Sharing the field among bonds: the XYZ model in a field on a tetrahedron

Each site has a spin ½ with Pauli matrices X, Y, Z, and a string is a product of these. Enclose the lowest eigenvalue E₀ of
  (a) H = −7X₁X₂ − Y₁Y₂ + Z₁Z₂ − 2X₁X₃ + Y₁Y₃ + 2Z₁Z₃ − 4X₁X₄ − Y₁Y₄ − 4X₂X₃ − Y₂Y₃ − 2X₂X₄ + Y₂Y₄ + 2Z₂Z₄ − 7X₃X₄ − Y₃Y₄ + Z₃Z₄ − 8Z₁ − 8Z₂ − 8Z₃ − 8Z₄
  (b) H = −10X₁X₂ − 5Y₁Y₂ − Z₁Z₂ − 10X₁X₃ − 5Y₁Y₃ − Z₁Z₃ − 10X₁X₄ − 5Y₁Y₄ − Z₁Z₄ − 10X₂X₃ − 5Y₂Y₃ − Z₂Z₃ − 10X₂X₄ − 5Y₂Y₄ − Z₂Z₄ − 10X₃X₄ − 5Y₃Y₄ − Z₃Z₄ − 18Z₁ − 18Z₂ − 18Z₃ − 18Z₄
  (c) H = −4X₁X₂ + Y₁Y₂ − Z₁Z₂ − 3X₁X₃ − Y₁Y₃ − 3X₁X₄ − Y₁Y₄ − 3X₂X₃ − Y₂Y₃ − 3X₂X₄ − Y₂Y₄ − 4X₃X₄ + Y₃Y₄ − Z₃Z₄ − 6Z₁ − 6Z₂ − 6Z₃ − 6Z₄
  (d) H = −3X₁X₂ − Y₁Y₂ − Z₁Z₂ − 3X₁X₃ − Y₁Y₃ − Z₁Z₃ − 3X₁X₄ − Y₁Y₄ − Z₁Z₄ − 3X₂X₃ − Y₂Y₃ − Z₂Z₃ − 3X₂X₄ − Y₂Y₄ − Z₂Z₄ − 3X₃X₄ − Y₃Y₄ − Z₃Z₄ − 8Z₁ − 8Z₂ − 8Z₃ − 8Z₄

Bounds are rounded outwards (lower ones down, upper ones up). Percentages come from the rounded numbers as printed.

(a) Giving each term its own lowest eigenvalue, E₀ ≥ −70. On one bond, ZZ = q = ±1 is conserved, so YY = −qXX and the second Z is q times the first. That leaves two anticommuting strings, so xXX + yYY + zZZ with fields −b and −b′ has the lowest level qz − √((x − qy)² + (b + qb′)²), listed below for q = 1 and then −1. Each site's field may be divided among its bonds so as to raise the total. Split H into the left sides of
  −7X₁X₂ − Y₁Y₂ + Z₁Z₂ − 4Z₁ − 4Z₂ ≥ min(1 − √(6² + 8²), −1 − √(8² + 0²)) = −9
  −2X₁X₃ + Y₁Y₃ + 2Z₁Z₃ − 2Z₁ − 2Z₃ ≥ min(2 − √(3² + 4²), −2 − √(1² + 0²)) = −3
  −4X₁X₄ − Y₁Y₄ − 2Z₁ − 2Z₄ ≥ min(−√(3² + 4²), −√(5² + 0²)) = −5
  −4X₂X₃ − Y₂Y₃ − 2Z₂ − 2Z₃ ≥ −5
  −2X₂X₄ + Y₂Y₄ + 2Z₂Z₄ − 2Z₂ − 2Z₄ ≥ −3
  −7X₃X₄ − Y₃Y₄ + Z₃Z₄ − 4Z₃ − 4Z₄ ≥ −9
So E₀ ≥ −34.

Both values of q tie on every bond, as these fields are tuned to make a product state exact. With ⟨Z⟩ = 1/2 and ⟨X⟩ = √3/2 on every site, ⟨H⟩ = −26·(3/4) + 6·(1/4) − 32·(1/2) = −34. The bounds meet, so E₀ = −34.

(b) Term by term, E₀ ≥ −168. Split H into the left sides of
  −10X₁X₂ − 5Y₁Y₂ − Z₁Z₂ − 6Z₁ − 6Z₂ ≥ min(−1 − √(5² + 12²), 1 − √(15² + 0²)) = −14
  −10X₁X₃ − 5Y₁Y₃ − Z₁Z₃ − 6Z₁ − 6Z₃ ≥ −14
  −10X₁X₄ − 5Y₁Y₄ − Z₁Z₄ − 6Z₁ − 6Z₄ ≥ −14
  −10X₂X₃ − 5Y₂Y₃ − Z₂Z₃ − 6Z₂ − 6Z₃ ≥ −14
  −10X₂X₄ − 5Y₂Y₄ − Z₂Z₄ − 6Z₂ − 6Z₄ ≥ −14
  −10X₃X₄ − 5Y₃Y₄ − Z₃Z₄ − 6Z₃ − 6Z₄ ≥ −14
So E₀ ≥ −84.

With ⟨Z⟩ = 2/3 and ⟨X⟩ = √5/3 on every site, ⟨H⟩ = −60·(5/9) − 6·(4/9) − 72·(2/3) = −84. The bounds meet, so E₀ = −84.

(c) Term by term, E₀ ≥ −52. Split H into the left sides of
  −4X₁X₂ + Y₁Y₂ − Z₁Z₂ − (5/2)Z₁ − 3Z₂ ≥ min(−1 − √(5² + (11/2)²), 1 − √(3² + (1/2)²)) = −1 − √221/2
  −3X₁X₃ − Y₁Y₃ − (3/2)Z₁ − 2Z₃ ≥ min(−√(2² + (7/2)²), −√(4² + (1/2)²)) = −√65/2
  −3X₁X₄ − Y₁Y₄ − 2Z₁ − (3/2)Z₄ ≥ −√65/2
  −3X₂X₃ − Y₂Y₃ − (3/2)Z₂ − 2Z₃ ≥ −√65/2
  −3X₂X₄ − Y₂Y₄ − (3/2)Z₂ − 2Z₄ ≥ −√65/2
  −4X₃X₄ + Y₃Y₄ − Z₃Z₄ − 2Z₃ − (5/2)Z₄ ≥ min(−1 − √(5² + (9/2)²), 1 − √(3² + (1/2)²)) = −1 − √181/2
So E₀ ≥ −2 − 2√65 − √181/2 − √221/2 ≥ −32.2844.

For an upper bound, start from the state with Z₁ = Z₂ = Z₃ = Z₄ = 1. With c = cos θ and s = sin θ, U = exp(iθG/2) has U†PU = cP + i·sPG if P anticommutes with G. Apply U in turn for
  G = Y₃X₄, c₁ = 12/13, s₁ = −5/13
  G = Y₁X₂, c₂ = 12/13, s₂ = −5/13
  G = Y₁X₄, c₃ = 40/41, s₃ = −9/41
  G = Y₂X₄, c₄ = 24/25, s₄ = −7/25
Only products of the fixed strings have nonzero means in the starting state, so ⟨X₁X₂⟩ = −s₂c₃c₄ + s₃s₄ = 5619/13325, ⟨Y₁Y₂⟩ = s₂ = −5/13, ⟨Z₁Z₂⟩ = ⟨Z₃Z₄⟩ = c₃c₄ − s₂s₃s₄ = 2559/2665, ⟨X₁X₃⟩ = s₁c₂s₃ = 540/6929, ⟨Y₁Y₃⟩ = ⟨Y₂Y₃⟩ = 0, ⟨X₁X₄⟩ = −c₂s₃ = 108/533, ⟨Y₁Y₄⟩ = c₁s₃c₄ + c₁s₂c₃s₄ = −16896/173225, ⟨X₂X₃⟩ = s₁c₂s₄ = 84/845, ⟨X₂X₄⟩ = −c₂s₄ = 84/325, ⟨Y₂Y₄⟩ = c₁s₂s₃c₄ + c₁c₃s₄ = −6144/34645, ⟨X₃X₄⟩ = −s₁ = 5/13, ⟨Y₃Y₄⟩ = s₁c₃c₄ − s₁s₂s₃s₄ = −2559/6929, ⟨Z₁⟩ = c₂c₃ = 480/533, ⟨Z₂⟩ = c₂c₄ = 288/325, ⟨Z₃⟩ = c₁ = 12/13, ⟨Z₄⟩ = c₁c₃c₄ − c₁s₂s₃s₄ = 30708/34645. This gives ⟨H⟩ = −4·(5619/13325) − 5/13 − 2559/2665 − 3·(540/6929) − 3·(108/533) + 16896/173225 − 3·(84/845) − 3·(84/325) + 6144/34645 − 4·(5/13) − 2559/6929 − 2559/2665 − 6·(480/533) − 6·(288/325) − 6·(12/13) − 6·(30708/34645) ≤ −29.1169.

Hence −32.2844 ≤ E₀ ≤ −29.1169, a gap of 11% of the trial energy's depth below the spectrum's mean (at 0). Numerically (uncertified) E₀ ≈ −30.2397, so the lower bound has 65% of the slack.

(d) Term by term, E₀ ≥ −62. Split H into the left sides of
  −3X₁X₂ − Y₁Y₂ − Z₁Z₂ − 3Z₁ − (5/2)Z₂ ≥ min(−1 − √(2² + (11/2)²), 1 − √(4² + (1/2)²)) = −1 − √137/2
  −3X₁X₃ − Y₁Y₃ − Z₁Z₃ − (5/2)Z₁ − 3Z₃ ≥ −1 − √137/2
  −3X₁X₄ − Y₁Y₄ − Z₁Z₄ − (5/2)Z₁ − 3Z₄ ≥ −1 − √137/2
  −3X₂X₃ − Y₂Y₃ − Z₂Z₃ − 3Z₂ − (5/2)Z₃ ≥ −1 − √137/2
  −3X₂X₄ − Y₂Y₄ − Z₂Z₄ − (5/2)Z₂ − (5/2)Z₄ ≥ min(−1 − √(2² + 5²), 1 − √(4² + 0²)) = −1 − √29
  −3X₃X₄ − Y₃Y₄ − Z₃Z₄ − (5/2)Z₃ − (5/2)Z₄ ≥ −1 − √29
So E₀ ≥ −6 − 2√29 − 2√137 ≥ −40.1798.

For an upper bound, take the state with Z₁ = Z₂ = Z₃ = Z₄ = 1. Only products of the fixed strings have nonzero means, so ⟨X₁X₂⟩ = ⟨Y₁Y₂⟩ = ⟨X₁X₃⟩ = ⟨Y₁Y₃⟩ = ⟨X₁X₄⟩ = ⟨Y₁Y₄⟩ = ⟨X₂X₃⟩ = ⟨Y₂Y₃⟩ = ⟨X₂X₄⟩ = ⟨Y₂Y₄⟩ = ⟨X₃X₄⟩ = ⟨Y₃Y₄⟩ = 0, ⟨Z₁Z₂⟩ = ⟨Z₁Z₃⟩ = ⟨Z₁Z₄⟩ = ⟨Z₂Z₃⟩ = ⟨Z₂Z₄⟩ = ⟨Z₃Z₄⟩ = 1. This gives ⟨H⟩ = −1 − 1 − 1 − 1 − 1 − 1 − 8 − 8 − 8 − 8 = −38.

Hence −40.1798 ≤ E₀ ≤ −38, a gap of 5.7% of the trial energy's depth below the spectrum's mean (at 0). Numerically E₀ ≈ −38.9754, so the lower bound has 55% of the slack.